Diamagnetism and the Landau bound combined

(a) A particle in the plane has H = Π² + V, where Π = p − A and ħ = 2m = 1. The field curl A is B = 4, and V = r²/2 − 1/r. Enclose its lowest energy E₀ over all angular momenta.
(b) As in (a), with V = r² − 1/r.

Bounds are rounded outwards (lower ones down, upper ones up). Gaps and percentages come from the rounded numbers as printed.

(a) As [Π₁, Π₂] = iB, Π² − B is a square. By the diamagnetic inequality also Π² ≥ div W − W² for any radial field W, with div W = W′ + W/r. Mixing them in shares θ and 1 − θ gives H ≥ U = V + θB + (1 − θ)(div W − W²).

θ = 0 with W = r/3 + 1 has
  U = r²/2 − 1/r + (−r²/9 − 2r/3 − 1/3 + 1/r) = 7r²/18 − 2r/3 − 1/3
  U + 5/8 = 7r²/18 − 2r/3 + 7/24 = (7/18)(r − 6/7)² + 1/168 ≥ 0
so E₀ ≥ −5/8 > −0.63.

θ = 1/2 with W = r/4 + 2 has
  U = r²/2 − 1/r + (1/2)·4 + (1/2)(−r²/16 − r − 7/2 + 2/r) = 15r²/32 − r/2 + 1/4
  U − 7/60 = 15r²/32 − r/2 + 2/15 = (15/32)(r − 8/15)² ≥ 0
so E₀ ≥ 7/60 > 0.11.

Upper bound. Take A azimuthal, of size 2r. Radial states see the potential 9r²/2 − 1/r. Take ψ = (1 + 3r)φ with φ = e^(−3r), so that ψ′/φ = −9r. Averaging over the normalized φ², ⟨rⁿ⁺¹⟩/⟨rⁿ⟩ = (n + 2)/6, so ⟨1/r⟩ = 6, ⟨r⟩ = 1/3, ⟨r²⟩ = 1/6, ⟨r³⟩ = 1/9 and ⟨r⁴⟩ = 5/54. Then
  norm = ⟨9r² + 6r + 1⟩ = 3/2 + 2 + 1 = 9/2
  kinetic = ⟨81r²⟩ = 27/2
  potential = ⟨81r⁴/2 + 27r³ + 9r²/2 − 9r − 6 − 1/r⟩ = 15/4 + 3 + 3/4 − 3 − 6 − 6 = −15/2
and E₀ ≤ (27/2 − 15/2)/(9/2) = 4/3 < 1.34.

So 0.11 ≤ E₀ ≤ 1.34, a gap of 27% of ⟨Π²⟩ (4.55). Numerically (uncertified) E₀ ≈ 1.255. On the same scale the lower bounds −0.63 and 0.11 miss it by 41% and 25%, and the upper by 1.9%.

(b) θ = 0 with W = r/2 + 1 has
  U = r² − 1/r + (−r²/4 − r + 1/r) = 3r²/4 − r
  U + 1/3 = 3r²/4 − r + 1/3 = (3/4)(r − 2/3)² ≥ 0
so E₀ ≥ −1/3 > −0.34.

θ = 1/2 with W = r/2 + 2 has
  U = r² − 1/r + (1/2)·4 + (1/2)(−r²/4 − 2r − 3 + 2/r) = 7r²/8 − r + 1/2
  U − 1/5 = 7r²/8 − r + 3/10 = (7/8)(r − 4/7)² + 1/70 ≥ 0
so E₀ ≥ 1/5 = 0.2.

Upper bound. Take A azimuthal, of size 2r. Radial states see the potential 5r² − 1/r. Take ψ = (1 + 3r)φ with φ = e^(−3r), so that ψ′/φ = −9r. Averaging over the normalized φ², ⟨rⁿ⁺¹⟩/⟨rⁿ⟩ = (n + 2)/6, so ⟨1/r⟩ = 6, ⟨r⟩ = 1/3, ⟨r²⟩ = 1/6, ⟨r³⟩ = 1/9 and ⟨r⁴⟩ = 5/54. Then
  norm = ⟨9r² + 6r + 1⟩ = 3/2 + 2 + 1 = 9/2
  kinetic = ⟨81r²⟩ = 27/2
  potential = ⟨45r⁴ + 30r³ + 5r² − 9r − 6 − 1/r⟩ = 25/6 + 10/3 + 5/6 − 3 − 6 − 6 = −20/3
and E₀ ≤ (27/2 − 20/3)/(9/2) = 41/27 < 1.52.

So 0.20 ≤ E₀ ≤ 1.52, a gap of 29% of ⟨Π²⟩ (4.62). Numerically (uncertified) E₀ ≈ 1.417. On the same scale the lower bounds −0.34 and 0.20 miss it by 38% and 26%, and the upper by 2.2%.